Envelope bounds from Coulomb and oscillator tangents

(a) A particle in two dimensions has H = −∇² + V with V = 4r² + 8 ln r (ħ²/2m = 1). E(n, ℓ) is the level with n radial nodes and angular momentum ℓ. Enclose E(0, 1), E(0, 2) and E(1, 0).
(b) As in (a), with V = 8r² + 8 ln r.

Bounds are rounded outwards (lower ones down, upper ones up). Percentage gaps come from the rounded numbers as printed.

(a) Here V′ = 8r + 8/r, and
  (r²V′)′ = 24r² + 8 ≥ 0
  (V′/r)′ = −16/r³ ≤ 0
So V is convex in −1/r and concave in r². It lies above each tangent A − Z/r, with levels A − Z²/(2n + 2ℓ + 1)², and below each tangent B + ω²r², with levels B + ω(4n + 2ℓ + 2).

E(0, 1). The best Coulomb contact solves r³V′ = 9/2, near r = 0.634. At r = 2/3, Z = r²V′ = 208/27 and A = V + rV′ = 40/3 + 8 ln(2/3), so E ≥ 40/3 + 8 ln(2/3) − (208/81)² > 3.4. For the oscillator r³V′ = 8 near 0.786. At r = 3/4, ω² = V′/(2r) = 100/9 and B = V − rV′/2 = 8 ln(3/4) − 4, so E ≤ 8 ln(3/4) − 4 + 4√(100/9) = 28/3 + 8 ln(3/4) < 7.1.

E(0, 2). The best Coulomb contact solves r³V′ = 25/2, near r = 0.920. At r = 7/8, Z = r²V′ = 791/64 and A = V + rV′ = 275/16 + 8 ln(7/8), so E ≥ 275/16 + 8 ln(7/8) − (791/320)² > 10.0. For the oscillator r³V′ = 18 near 1.04. At r = 1, ω² = V′/(2r) = 8 and B = V − rV′/2 = −4, so E ≤ −4 + 6√8 = 12√2 − 4 < 13.0.

E(1, 0). The best Coulomb contact solves r³V′ = 9/2, near r = 0.634. At r = 2/3, Z = r²V′ = 208/27 and A = V + rV′ = 40/3 + 8 ln(2/3), so E ≥ 40/3 + 8 ln(2/3) − (208/81)² > 3.4. For the oscillator r³V′ = 18 near 1.04. At r = 1, ω² = V′/(2r) = 8 and B = V − rV′/2 = −4, so E ≤ −4 + 6√8 = 12√2 − 4 < 13.0.

The bounds, and their gap as a share of the state's kinetic energy, are
level | lower | upper | numerical (uncertified) | kinetic energy (uncertified) | gap
E(0, 1) | 3.4 | 7.1 | 5.86 | 6.50 | 57%
E(0, 2) | 10.0 | 13.0 | 12.22 | 8.34 | 36%
E(1, 0) | 3.4 | 13.0 | 10.48 | 8.25 | 116%

(b) Here V′ = 16r + 8/r, and
  (r²V′)′ = 48r² + 8 ≥ 0
  (V′/r)′ = −16/r³ ≤ 0
So V is convex in −1/r and concave in r².

E(0, 1). The best Coulomb contact solves r³V′ = 9/2, near r = 0.580. At r = 3/5, Z = r²V′ = 1032/125 and A = V + rV′ = 416/25 + 8 ln(3/5), so E ≥ 416/25 + 8 ln(3/5) − (344/125)² > 4.9. For the oscillator r³V′ = 8 near 0.707. At r = 2/3, ω² = V′/(2r) = 17 and B = V − rV′/2 = 8 ln(2/3) − 4, so E ≤ 8 ln(2/3) − 4 + 4√17 < 9.3.

E(0, 2). The best Coulomb contact solves r³V′ = 25/2, near r = 0.818. At r = 4/5, Z = r²V′ = 1824/125 and A = V + rV′ = 584/25 + 8 ln(4/5), so E ≥ 584/25 + 8 ln(4/5) − (1824/625)² > 13.0. For the oscillator r³V′ = 18 near 0.916. At r = 7/8, ω² = V′/(2r) = 648/49 and B = V − rV′/2 = 8 ln(7/8) − 4, so E ≤ 8 ln(7/8) − 4 + 6√(648/49) < 16.8.

E(1, 0). The best Coulomb contact solves r³V′ = 9/2, near r = 0.580. At r = 3/5, Z = r²V′ = 1032/125 and A = V + rV′ = 416/25 + 8 ln(3/5), so E ≥ 416/25 + 8 ln(3/5) − (344/125)² > 4.9. For the oscillator r³V′ = 18 near 0.916. At r = 1, ω² = V′/(2r) = 12 and B = V − rV′/2 = −4, so E ≤ −4 + 6√12 = 12√3 − 4 < 16.8.

The bounds, and their gap as a share of the state's kinetic energy, are
level | lower | upper | numerical (uncertified) | kinetic energy (uncertified) | gap
E(0, 1) | 4.9 | 9.3 | 8.08 | 8.02 | 55%
E(0, 2) | 13.0 | 16.8 | 16.00 | 10.7 | 36%
E(1, 0) | 4.9 | 16.8 | 14.20 | 10.6 | 112%